A lower bound from overlapping impurity models for a C₁₀H₁₀ hydrocarbon with one square in the Hubbard model

The molecule is C₁₀H₁₀, with the SMILES C=CC=CC1=CC(C=C)=C1. Its 10 carbons, numbered in that order, have one π orbital each, and the 10 bonds are 1–2–…–9, 5–10 and 7–10. The Hamiltonian is H = −t Σ hᵢⱼ + U Σ nᵢ↑nᵢ↓, where hᵢⱼ = Σσ (c†ᵢσ cⱼσ + h.c.) hops along a bond. Here t = 1 and U = 3, so energies are in units of t.

We bound E₀, the lowest energy of this finite lattice model with 10 π electrons, by writing H as small impurity models plus free electrons.

Bounds are rounded outwards (lower ones down, upper ones up). Gaps and their percentages come from the printed numbers.

The Hückel levels are ±2.298, ±1.665, ±1.220, ±0.678 and 0 (twice), so 10 free electrons leave an open shell, with two in the two orbitals at 0. The best determinant found, which breaks spin symmetry with |n↑ − n↓| up to 0.78, gives −5.675 and a Lanczos vector of spin 0 over 63,504 determinants gives E₀ ≤ −6.557. The difference, 0.882, serves as the correlation energy.

Let P be the spin-summed density matrix of free electrons at a temperature τ. For τ = 0.7, the best of seven tried for single atoms, the chemical potential is 0.00 and the occupations, each rounded from its full value, are 1.93, 1.83, 1.70, 1.45, 1.00 (×2), 0.55, 0.30, 0.17 and 0.07. In P, atom i is tied to just one other orbital, its bath fᵢ ∝ Σ Pᵢⱼcⱼ over j ≠ i. Since 3n↑n↓ = 1.5(n − 1)² + 1.5(n − 1), we take from H, for each atom, the two-orbital piece 1.5(nᵢ − 1)² − vΣσ(c†ᵢσfᵢσ + h.c.), with fᵢ normalized. What remains has no interaction, and the lowest energies of all the parts add up to a lower bound, although the fᵢ overlap. A piece's lowest energy is 0.75 − √(0.5625 + 4v²). Below, fᵢ is row i of 100P, rounded and without its smallest entries, for the first of the equivalent atoms; v is tuned; and the slack is the piece's mean in the symmetry-averaged trial state less its bound.

atoms | fᵢ ∝ | v | energy ≥ | slack
1 | 55c₂ − 7c₄ | 0.39 | −0.3321 | 0.058
2 | 55c₁ + 49c₃ − 5c₅ | 0.66 | −0.7682 | 0.082
3 | 50c₄ + 49c₂ − 4c₆ − 4c₁₀ | 0.54 | −0.5649 | 0.130
4 | 50c₃ + 46c₅ − 9c₇ − 7c₁ | 0.57 | −0.6146 | 0.095
5 | 46c₄ + 42c₆ + 42c₁₀ − 9c₈ − 5c₂ | 0.61 | −0.6821 | 0.162
6, 10 | 42c₅ + 42c₇ − 5c₉ − 4c₃ | 0.35 | −0.2760 | 0.135
7 | 45c₈ + 42c₆ + 42c₁₀ − 9c₄ | 0.58 | −0.6314 | 0.161
8 | 56c₉ + 45c₇ − 9c₅ | 0.71 | −0.8559 | 0.080
9 | 56c₈ − 5c₆ − 5c₁₀ | 0.4 | −0.3466 | 0.061

The 10 pieces add up to at least −5.3478. H's one-body matrix less theirs has eigenvalues e = ±0.948, ±0.307, ±0.041, ±0.002 and 0 (twice), and the remainder is Σ e(n − 1) over those orbitals. With 10 electrons Σ e(n − 1) is at least −2.596, so E₀ ≥ −2.596 − 5.3478 = −7.9438. The 10 pieces' slacks add up to 1.099, which is 79% of the 1.3868 between this and the upper bound.

With P unrounded, τ sets how far the baths reach. A piece can also be a bond with its baths (orthogonalized to it and each other), any one-body terms and tuned shares of U. Each bound is found and verified in about 0.1 s for atoms and 0.5 s for bonds, and gaps are shares of the correlation energy.

τ | neighbours' share of Σ Pᵢⱼ², i ≠ j | E₀ ≥ from 10 atoms | gap | E₀ ≥ from 10 bonds | gap
0.1 | 91% | −8.274 | 195% | −7.501 | 107%
0.2 | 92% | −8.217 | 188% | −7.452 | 101%
0.3 | 94% | −8.112 | 176% | −7.348 | 90%
0.5 | 97% | −7.971 | 160% | −7.144 | 67%
0.7 | 99% | −7.945 | 157% | −7.024 | 53%
1 | 99% | −7.986 | 162% | −7.003 | 51%
2 | 99.9% | −8.118 | 177% | −7.101 | 62%

At τ = 1, the 12 connected triples with their baths (up to six orbitals, 15 s) give E₀ ≥ −6.732, a gap of 20%. Without baths, the bounds and gaps are −11.721 (585%) for atoms, −9.871 (376%) for bonds, −8.071 (172%) for triples and −7.276 (82%) for connected sets of four. At best, −6.732 ≤ E₀ ≤ −6.557. At other U, the best of those temperatures give:

U | best determinant | E₀ ≤ | τ | E₀ ≥ from atoms | gap | τ | E₀ ≥ from bonds | gap
0.5 | −10.5654 | −10.6104 | 0.1 | −10.9454 | 744% | 0.3 | −10.7746 | 365%
1 | −9.430 | −9.604 | 0.2 | −10.225 | 357% | 0.5 | −9.900 | 170%
2 | −7.314 | −7.893 | 0.5 | −8.990 | 189% | 0.7 | −8.318 | 73%
4 | −4.544 | −5.532 | 1 | −7.047 | 153% | 1 | −5.944 | 42%
8 | −2.438 | −3.262 | 2 | −4.551 | 156% | 2 | −3.558 | 36%